Boundary terms in a cluster bound for the spinless t–V model on a branched chain with four sites per cell at n = 1/2

Spinless fermions move on an infinite one-dimensional lattice with sites A, B, C and D in each cell. Each cell's bonds, with the far end's cell offset in brackets, are of two types:
  α: A–B, B–C
  β: B–D, B–D(1)
Coordination numbers are 1 for A and C, 4 for B, and 2 for D.

  H = Σ_bonds [−t T_ij + V q_i q_j],

with T_ij = c†_i c_j + h.c. and q_i = n_i − ½. Here t = 1 and V = 4. There are n = 1/2 fermions per site, or 2 per cell, and e is the ground-state energy per site.

Take the cluster A0 B0 C0 D0 A1 B1 D1, with sites numbered 1 to 7 in that order. Sites are named by position, so B1 is site B of cell 1. Which equalities between the means of equivalent operators raise its lower bound on e most, once the weights of H's own terms are optimized?

Bounds are rounded outwards (lower ones down, upper ones up). Gaps and percentages come from the printed numbers.

Averaging a ground state over the lattice's symmetries keeps its energy and gives equivalent terms equal means. The equivalent sites are A ~ C. So if a cluster operator h has the same total coefficient, for each type of term, as one cell of H, then 4e = ⟨h⟩, which is at least the lowest level λ of h over all sectors of particle number. Particle–hole symmetry makes a chemical potential unnecessary. A cluster's means refer to the lowest state of h, or to a mixture if there are several. The cluster has the bonds α 12 23 56, β 24 27 67. Equal weights give
  h = −(2/3)(T_12 + T_23 + T_24 + T_27 + T_56 + T_67) + (8/3)(q_1 q_2 + q_2 q_3 + q_2 q_4 + q_2 q_7 + q_5 q_6 + q_6 q_7),
and e ≥ −1.19918. The largest sector has 35 states. Some of the means that should agree are (uncertified)
  T_12 0.289, T_23 0.289, T_56 0.650;
  T_24 0.289, T_27 0.222, T_67 0.379;
  q_2 q_4 −0.220, q_2 q_7 −0.200, q_6 q_7 −0.182.
The optimized weights round to
  h = −2(T_12 + T_23)/2 − 1.07 T_24 − 0.595 T_27 − 0.335 T_67 + 8(q_1 q_2 + q_2 q_3)/2 + 0.254 q_2 q_4 + 7.835 q_2 q_7 − 0.089 q_6 q_7.
With 0, 1, 2, … fermions the lowest levels are about 4.00, −4.561, −4.561, −4.561, −4.561, −4.561, −4.561, 4.00. The proved minimum gives e ≥ −4.56083/4 ≥ −1.14021.

Upper bounds come from trial states. Uncorrelated sites, filled at random, have energy 0. A Hartree–Fock state in a quadrupled cell (densities that differ by up to 0.95 on equivalent sites) gives e ≤ −0.94874. Matrix-product states of bond dimension 16 and 40 give e ≤ −0.95348 and −0.95365. Large domains of trial states with densities 1/4 and 3/4 give e ≤ −1.13634. A gap is the distance from a lower bound to −1.13634, relative to the energy 1.13634 gained over the uncorrelated sites.

If operators F and G are equivalent in the lattice, a multiple of F − G may be added to h, and the best one forces ⟨F⟩ = ⟨G⟩. For the five types of operator whose means disagree most, among simple ones on up to three orbitals, imposing just the most violated relation gives
  T_25 − T_36, with mean 0.030: e ≥ −1.14013;
  q_1 q_4 − q_5 q_7, with mean 0.025: e ≥ −1.13816;
  q_2 q_5 − q_3 q_6, with mean 0.022: e ≥ −1.13880;
  q_7 T_13 − q_4 T_13, with mean 0.007: e ≥ −1.13834;
  q_6 T_37 − q_2 T_57, with mean 0.005: e ≥ −1.14002.
Each step below makes such trials and keeps the best, reoptimizing all coefficients. An arrow is a translation, and ~ another symmetry.
step | F | G | their sites | ⟨F⟩, ⟨G⟩ before | both after | lower bound | its rise as a share of the starting gap
1 | q_1 q_4 | q_5 q_7 | A0 D0 → A1 D1 | 0.227, 0.202 | 0.224 | −1.13816 | 53%
2 | q_3 T_17 | q_3 T_14 | C0 A0 D1 ~ C0 A0 D0 | −0.016, −0.020 | −0.018 | −1.13806 | 2.6%
3 | T_16 | T_36 | A0 B1 ~ C0 B1 | 0.001, −0.005 | −0.0004 | −1.13806 | 0%

At step 2 the largest mismatch, 0.034 between T_36 and T_16, would have gained 0.00003, against 0.00010 for the one kept.

Optimizing the weights of H's terms imposes 8 relations and gives −1.14021. Whole families add to that:
family | more relations | lower bound | share of that gap closed
+ q_i q_j | 6 | −1.13795 | 58%
+ q_k T_ij | 21 | −1.13830 | 49%
+ T_ij | 2 | −1.14006 | 3.9%
+ the families on up to two orbitals together | 8 | −1.13792 | 59%
+ the families on up to three orbitals together | 29 | −1.13782 | 62%
The single families' largest mismatches at the optimized weights are q_1 q_4 0.227 against q_5 q_7 0.202; q_7 T_13 −0.018 against q_4 T_13 −0.025; T_25 −0.002 against T_16 −0.032.
The last row took 0.7 s from a warm start, and the three chosen relations reach 90% of its gain over their starting point.

Result: −1.13782 ≤ e ≤ −1.13634, a gap of 0.13%. The lower bound comes from adding the families on up to three orbitals together, by a separate certificate that is not shown. The best single-domain mean-field energy found, −0.94874, is too high by 0.18760 to 0.18908.